First hole band in a continuum model of MoTe₂/WSe₂ at 0°

Take a moiré period of 5.0 nm and a mass of 0.6 mₑ, rounded so that a wave p = (h, j), in reciprocal vectors 60° apart, costs 134|p|² = 134(h² + hj + j²) meV. Summing over g = (1, 0), (−1, 1), (0, −1), and with illustrative couplings, one valley's holes see −30 Σ cos(g·r + 15°). K is (1/3, 1/3). With bands E₁(k) ≤ E₂(k) ≤ …, bound the first one's width W and the gap Δ = min E₂ − max E₁.

Bounds not marked as approximate are rounded outwards (lower ones down, upper ones up), scaled squared distances up and margins down. Percentages and bounds on W and Δ come from the printed numbers.

The potential is at least −87, so H ≥ 134|p|² − 87. Using that on the waves beyond a cutoff, in the Schur complement, gives a lower matrix to set against Ritz's. At Γ and ±K, combine each wave with its turns by 120°, which takes (1, 0) to (−1, 1), and by 240°, weighted by 1, ωᵐ and ω²ᵐ, with ω = exp(2πi/3). H conserves this rotation index m, and the waves with |p|² ≤ 1/3 give these small matrices:

k | m | diagonal entry | lowest level ≤ | with more waves
Γ | 0 | 0 | 0 | [−11.4, −11.3]
Γ | 1 | – | – | [116.1, 116.2]
Γ | 2 | – | – | [116.1, 116.2]
K | 0 | 134/3 − 30 cos 15° ≈ 15.69 | 15.7 | [8.6, 8.7]
K | 1 | 134/3 − 30 cos 135° ≈ 65.88 | 65.9 | [60.0, 60.1]
K | 2 | 134/3 − 30 cos 255° ≈ 52.43 | 52.5 | [49.9, 50.0]

Time reversal gives −K the levels of K, with m = 1 and 2 exchanged. In the whole zone |k| ≤ 1/√3, and one lower matrix serves for all levels below 112 if the omitted waves lie higher:

waves | omitted waves at least | upper − lower for E₁ and E₂ at the corners
13 | 134(√4 − 1/√3)² − 87 ≈ 184 | up to about 4.1
19 | 134(√7 − 1/√3)² − 87 ≈ 486 | up to about 0.030
37 | 134(√12 − 1/√3)² − 87 ≈ 1030 | up to about 2.6×10⁻⁵

The symmetry k → −k, the rotations and a mirror with complex conjugation leave 1/12 of the zone, a triangle with corners Γ = (0, 0), M = (1/2, 0) and K = (1/3, 1/3). Cut it into cells, and let μ ≤ E₁ be the lower matrix's least eigenvalue. For any point c, μ − 134|k − c|² is concave in k, so its least value at the corners bounds the whole cell. With rounded entries, four triangles give E₁ ≥ −11.6:

corners | μ there | c | 134 × squared distance to c | least difference
Γ, (1/4, 0), (1/12, 1/12) | −11.4, −4.9, −9.2 | (0.03, 0) | 0.2, 6.5, 2.0 | −11.6
(1/12, 1/12), (1/4, 0), (1/6, 1/6) | −9.2, −4.9, −2.9 | (1/12, 1/12) | 0, 2.8, 2.8 | −9.2
(1/6, 1/6), M, K | −2.9, 5.6, 8.6 | (0.21, 0.15) | 0.2, 8.5, 9.6 | −3.1
(1/4, 0), M, (1/6, 1/6) | −4.9, 5.6, −2.9 | (0.24, 0.02) | 0.1, 8.5, 2.2 | −5.1

From above, freeze each cell's lowest state at its centre. Its energy is convex in k, so the corners prove E₁ ≤ 14.8, as the worst cell keeps the better bound that the same test gave on a larger cell, from which it was cut:

corners | frozen state's energy there | bound kept from a larger cell
Γ, (1/4, 0), (1/6, 1/6) | −10.3, −4.5, −2.1 | –
(1/6, 1/6), (1/3, 1/12), K | −0.3, 3.0, 16.5 | 14.8 on (1/6, 1/6), M, K
(1/4, 0), M, (1/6, 1/6) | −4.0, 12.4, −1.8 | –
(1/3, 1/12), M, K | 4.8, 7.5, 13.6 | –

E₂ is bounded from below like E₁, after adding to the lower matrix a large multiple of the projector on the centre's lowest state, which has rank one. Conversely, E₁ ≤ −11.36858 at Γ, E₁ ≥ 8.63943 at K and E₂ ≤ 43.67436 at M, so Δ ≤ 35.03493 and W ≥ 20.00801. The slack is the distance to that, as a share of it. Now bisect the worst cell repeatedly, each half keeping its parent's bound if that is better. Here the corner values and distances aren't rounded.

triangles, at most | min E₁ ≥ | max E₁ ≤ | min E₂ ≥ | W ≤ | slack | time
4 | −11.5 | 14.8 | 39.1 | 26.3 | 31% | 76 ms
16 | −11.37 | 8.94 | 43.62 | 20.31 | 1.5% | 0.3 s
64 | −11.36861 | 8.63946 | 43.67433 | 20.00807 | 0.00030% | 0.9 s

So 20.00801 ≤ W ≤ 20.00807 and 35.03487 ≤ Δ ≤ 35.03493 meV. The band is isolated, with Δ/W ≥ 1.7, and has m = 0, 0 and 0 at Γ, K and −K.

As the amplitude varies from its 30 meV, these are the lowest state's m and the least margin by which it lies below the next:

amplitude | Γ | K | −K
2 | 0, by 132 | 0, by 2.4 | 0, by 2.4
6 | 0, by 128 | 0, by 7.5 | 0, by 7.5
20 | 0, by 121 | 0, by 26 | 0, by 26
60 | 0, by 138 | 0, by 86 | 0, by 86